Two qubits with XY exchange, and two modes with transverse and longitudinal coupling

With Pauli matrices X, Y, Z and untruncated oscillators a and b, in units of a's quantum,
H = 0.25(Z₁ + Z₂) − 0.25(X₁X₂ + Y₁Y₂) + a†a + 2b†b + 0.6(X₁ − X₂)(a + a†) + (0.5Z₁ + 0.25Z₂)(b + b†).
Bound the ground energy E from below, by sums of squares and by constraints on the ground state's moments.

Bounds are rounded outwards (lower ones down, upper ones up). Gaps and percentages come from the printed numbers, unless stated otherwise.

H is real and commutes with Z₁Z₂(−1)^(a†a). A Ritz state with up to 16 quanta gives E ≤ −1.41804542, which is S ≈ 0.918 below the uncoupled level at −0.500. Dropping the squares A†A with A = 0.6(X₁ − X₂) + a and 2A†A with A = 0.25Z₁ + 0.125Z₂ + b leaves −0.87625 + 0.25(Z₁ + Z₂) + 0.47X₁X₂ − 0.25Y₁Y₂ − 0.125Z₁Z₂, so E ≥ −1.8779, a gap of 0.50 S.

Any other squares A†A may be dropped too, if what remains acts on the qubits alone. Letting A combine a, a†, b, b† and qubit operators of the same symmetry gives −1.5517, closing 71% of that gap. Further terms in A, the best pair first, with the runners-up in brackets:
Z₁Z₂a and Z₁Z₂a†: −1.5103, 80% closed (in their place, the pair with Y₁Y₂a would reach about −1.5145 and that with Z₁a −1.5242).
iY₁b and iY₁b†: −1.4697, 89% closed (in their place, the pair with X₁Z₂b would reach about −1.4697 and that with iY₂b −1.4737).
X₁X₂a and X₁X₂a†: −1.4488, 93% closed (in their place, the pair with Z₁a would reach about −1.4508 and that with Y₁Y₂a −1.4560).
X₁Z₂b and X₁Z₂b†: −1.4318, 97% closed (in their place, the pair with iY₁X₂a would reach about −1.4389 and that with Z₁a −1.4393).
iX₁Y₂a and iX₁Y₂a†: −1.4293, 98% closed (in their place, the pair with Z₂a would reach about −1.4294 and that with Y₁Y₂a −1.4296).

Pruned and rounded, such a certificate is H = R + Σ Qᵢⱼvᵢ†vⱼ, with Q positive semidefinite and given by its lower triangle:
v = (X₁, iY₁, X₂, iY₁Z₂, iZ₁Y₂, a, a†, iY₁b, iY₁b†, X₁X₂a),
Q = [0.426; −0.125, 0.116; −0.363, 0.106, 0.364; −0.199, 0.125, 0.14, 0.17; −0.265, 0.193, 0.199, 0.238, 0.352; 0.501, −0.086, −0.547, −0.114, −0.162, 0.912; 0.099, −0.086, −0.053, −0.114, −0.162, 0, 0.086; −0.396, −0.06, 0.095, 0.18, 0.106, −0.042, −0.115, 1.96; −0.104, 0.06, 0.095, 0.07, 0.106, −0.115, −0.042, 0, 0.04; 0, 0, 0, 0, 0, 0, 0, 0, 0, 0.002].
Expanding reproduces H's terms with oscillators, for example:
X₁a: 0.501 + 0.099 = 0.6
X₂a: −0.547 − 0.053 = −0.6
Z₁b: 0.396 + 0.104 = 0.5
Z₂b: 0.18 + 0.07 = 0.25
a†a: 0.912 + 0.086 + 0.002 = 1
b†b: 1.96 + 0.04 = 2
b: −0.06 + 0.06 = 0
iY₁a: 0.086 − 0.086 = 0
iY₁Z₂a: 0.114 − 0.114 = 0
iZ₁Y₂a: 0.162 − 0.162 = 0
What remains is R = −1.554, so E ≥ −1.554. This short version closes 70% of the first gap.

Allowing every A that is linear in the oscillators is the same as minimizing ⟨H⟩ over moments of degree 2 with all ⟨A†A⟩ ≥ 0, and gives −1.4239. An eigenstate also has ⟨[H, O]⟩ = 0, which that optimum violates. Of the most violated cases, these four gain most, with shares from unrounded bounds:
[H, X₁Z₂a] = −0.6Z₂ + 0.6iX₁Y₂ + 0.5iY₂a − X₁Z₂a + 0.5iY₁Z₂a + 1.2i(X₁Y₂a² + X₁Y₂a†a) + i(Y₁Z₂ab + Y₁Z₂b†a) has the mean −0.22. Imposed alone, it closes 49% of what is left.
[H, Z₁X₂a] = 0.6Z₁ − 0.6iY₁X₂ + 0.5iY₁a − Z₁X₂a + 0.5iZ₁Y₂a − 1.2i(Y₁X₂a² + Y₁X₂a†a) + 0.5i(Z₁Y₂ab + Z₁Y₂b†a) has the mean 0.22. Imposed alone, it closes 48% of what is left.
[H, iY₂a] = 0.6Z₂ − 0.6iX₁Y₂ + 0.5X₂a − iY₂a + 0.5X₁Z₂a + 1.2(Z₂a² + Z₂a†a) + 0.5(X₂ab + X₂b†a) has the mean −0.22. Imposed alone, it closes 31% of what is left.
[H, iY₁a] = −0.6Z₁ + 0.6iY₁X₂ + 0.5X₁a − iY₁a + 0.5Z₁X₂a − 1.2(Z₁a² + Z₁a†a) + X₁ab + X₁b†a has the mean 0.22. Imposed alone, it closes 30% of what is left.
A ground state has ⟨O†[H, O]⟩ ≥ 0 as well, since O cannot lower its energy. The cases that limit the fourth moments are
O = a²: ⟨1.2(X₁a†²a − X₂a†²a) + 2a†²a²⟩ ≤ 0.
O = ab: ⟨0.5Z₁a†b†a + 0.25Z₂a†b†a + 0.6(X₁a†b†b − X₂a†b†b) + 3a†b†ab⟩ ≤ 0.
O = b²: ⟨Z₁b†²b + 0.5Z₂b†²b + 4b†²b²⟩ ≤ 0.

In the table O runs over the products whose commutator fits the degree, and ⟨Oᵢ†[H, Oⱼ]⟩ is a positive matrix.
constraints | moments | lower bound | gap/S | time
degree 2: squares | 65 | −1.4239 | 0.0064 | 10 ms
and [H, O] | 65 | −1.4196 | 0.0017 | 10 ms
and O†[H, O] | 65 | −1.4196 | 0.0017 | 20 ms
degree 4: squares alone | 291 | −1.4239 | 0.0064 | 0.2 s
and O†[H, O] for O = a², ab, b² | 291 | −1.41854 | 5.4e-4 | 0.1 s
and [H, O] | 291 | −1.418100 | 5.9e-5 | 0.2 s
and O†[H, O] | 291 | −1.41804546 | 4.4e-8 | 0.6 s
Squares of degree 4 alone gain nothing, as their quartic terms cannot cancel. The solver's residuals are bounded with the ground state's ‖aᵏψ‖ ≤ 1.2ᵏ and ‖bᵏψ‖ ≤ 0.375ᵏ, which follow from taking those powers for O. Maximizing ⟨H⟩ under the last row's constraints gives E ≤ −1.4128 with no trial state.

With ⟨H⟩ held below the Ritz bound, the sixth row encloses these moments of the equal mixture of ground states:
moment | first row's optimum (uncertified) | proved
⟨Z₁⟩ | −0.360 | [−0.427, −0.424]
⟨Z₂⟩ | −0.347 | [−0.411, −0.408]
⟨X₁X₂⟩ | −0.857 | [−0.790, −0.786]
⟨Y₁Y₂⟩ | 0.229 | [0.1524, 0.1534]
⟨X₁a⟩ | −0.956 | [−0.895, −0.891]
⟨X₂a⟩ | 0.981 | [0.915, 0.919]
⟨Z₁b⟩ | −0.172 | [−0.1881, −0.1873]
⟨Z₂b⟩ | −0.135 | [−0.148, −0.146]
⟨a²⟩ | 1.162 | [1.083, 1.088]